16 free fermions in a floor plan of eleven rectangles

A B · C
D E F G
H I J K

The lettered columns are 1, 1, 3 and 1 wide, and the rows, from the top, 1, 1 and 3 high. Spinless fermions fill the lowest 16 levels λₙ of the continuum −∇² in their union, which has hard walls. Bound each level and the total energy. Do these levels obey Pólya's conjecture?

Bounds are rounded outwards (lower ones down, upper ones up), and the levels' ratios to Pólya's bound are rounded down. Gaps and percentages come from the printed bounds.

With area 27, the Li–Yau bound on the sum is 2π×16²/27 ≥ 59.57. Cutting the region into rectangles, and freeing each side that isn't entirely wall, lowers every level. A rectangle's levels are π² times the sum of (half-waves/length)² along x and y:

piece | size | hard on | levels/π²
AB | 2×1 | left, right, top | (1/2)² + (1/2)² = 1/2; too high: 1 + (1/2)² = 5/4
C | 1×1 | left, right, top | too high: 1 + (1/2)² = 5/4
DEFGHIJK | 6×4 | left, right, bottom | (1/6)² + (1/8)² = 25/576; (1/3)² + (1/8)² = 73/576; (1/6)² + (3/8)² = 97/576; (1/3)² + (3/8)² = 145/576; (1/2)² + (1/8)² = 17/64; (1/2)² + (3/8)² = 25/64; (1/6)² + (5/8)² = 241/576; (2/3)² + (1/8)² = 265/576; (1/3)² + (5/8)² = 289/576; (2/3)² + (3/8)² = 337/576; (1/2)² + (5/8)² = 41/64; (5/6)² + (1/8)² = 409/576; (1/6)² + (7/8)² = 457/576; (2/3)² + (5/8)² = 481/576; (5/6)² + (3/8)² = 481/576; too high: (1/3)² + (7/8)² = 505/576

Hard partitions raise every level:

piece | size | levels/π²
AB | 2×1 | too high: (1/2)² + 1 = 5/4
C | 1×1 | too high: 1 + 1 = 2
DEFGHIJK | 6×4 | (1/6)² + (1/4)² = 13/144; (1/3)² + (1/4)² = 25/144; (1/6)² + (1/2)² = 5/18; (1/2)² + (1/4)² = 5/16; (1/3)² + (1/2)² = 13/36; (1/2)² + (1/2)² = 1/2; (2/3)² + (1/4)² = 73/144; (1/6)² + (3/4)² = 85/144; (1/3)² + (3/4)² = 97/144; (2/3)² + (1/2)² = 25/36; (5/6)² + (1/4)² = 109/144; (1/2)² + (3/4)² = 13/16; (5/6)² + (1/2)² = 17/18; (2/3)² + (3/4)² = 145/144; (1/6)² + 1 = 37/36; 1 + (1/4)² = 17/16

Crouzeix–Raviart levels μₙ on triangles of diameter at most h give 1/λₙ ≤ 1/μₙ + (0.1893h)² (Liu). This proves λ₁₉ ≥ 11.4, which lets the Lehmann–Goerisch method turn 18 piecewise polynomial Ritz functions into lower bounds. Level by level, there are four lower bounds and two upper ones:

n | ≥ cut | ≥ enclosing 6×5 box | ≥ Liu | ≥ Lehmann | ≤ Ritz | ≤ partitioned
1 | 0.42 | 0.66 | 0.86 | 0.8710 | 0.8711 | 0.90
2 | 1.25 | 1.49 | 1.64 | 1.6556 | 1.6557 | 1.72
3 | 1.66 | 1.85 | 2.57 | 2.5941 | 2.5942 | 2.75
4 | 2.48 | 2.67 | 2.99 | 3.0084 | 3.0085 | 3.09
5 | 2.62 | 2.86 | 3.28 | 3.3109 | 3.3110 | 3.57
6 | 3.85 | 3.82 | 4.38 | 4.4300 | 4.4301 | 4.94
7 | 4.12 | 4.04 | 4.90 | 4.9568 | 4.9569 | 5.01
8 | 4.54 | 4.64 | 5.28 | 5.3436 | 5.3438 | 5.83
9 | 4.93 | 4.78 | 5.90 | 5.9753 | 5.9755 | 6.65
10 | 4.95 | 5.96 | 6.63 | 6.7301 | 6.7303 | 6.86
11 | 5.77 | 6.02 | 6.94 | 7.0594 | 7.0596 | 7.48
12 | 6.32 | 6.59 | 7.33 | 7.4497 | 7.4500 | 8.02
13 | 7.00 | 7.24 | 8.13 | 8.2736 | 8.2745 | 9.33
14 | 7.83 | 7.41 | 8.90 | 9.0735 | 9.0743 | 9.94
15 | 8.24 | 7.93 | 9.33 | 9.5415 | 9.5434 | 10.15
16 | 8.24 | 8.43 | 10.01 | 10.2018 | 10.2076 | 10.49

Below, bracketing sums the cut and partitioned columns, and the finer Liu row and the last row sum theirs. The other rows are separate runs. Rows with a polynomial degree use Lehmann–Goerisch and Ritz, on meshes that are plain or graded towards the re-entrant corners. Liu's totals are compared with the last upper bound.

method | size | total ≥ | total ≤ | gap/upper | time
bracketing | 3 and 3 pieces | 74.2 | 96.8 | 23% | –
Liu, h = 0.79 | 364 edges | 73.28 | – | 19% | 50 ms
Liu, h = 0.20 | 6064 edges | 89.07 | – | 1.6% | 0.8 s
degree 2 | 109 functions | no bound, as Ritz value 18 is 12.49 | 96.77 | – | 7 ms
degree 3 | 259 functions | 86.6 | 91.2 | 5.0% | 20 ms
degree 3, graded | 463 functions | 87.6 | 91.1 | 3.8% | 30 ms
degree 5, graded | 1911 functions | 90.475 | 90.487 | 0.013% | 0.1 s

Pólya's λₙ ≥ 4πn/27 holds for all 16: in order, the levels are at least 1.87, 1.77, 1.85, 1.61, 1.42, 1.58, 1.52, 1.43, 1.42, 1.44, 1.37, 1.33, 1.36, 1.39, 1.36, 1.36 times as high. Summed, it would give 63.29, or 70% of the last upper bound.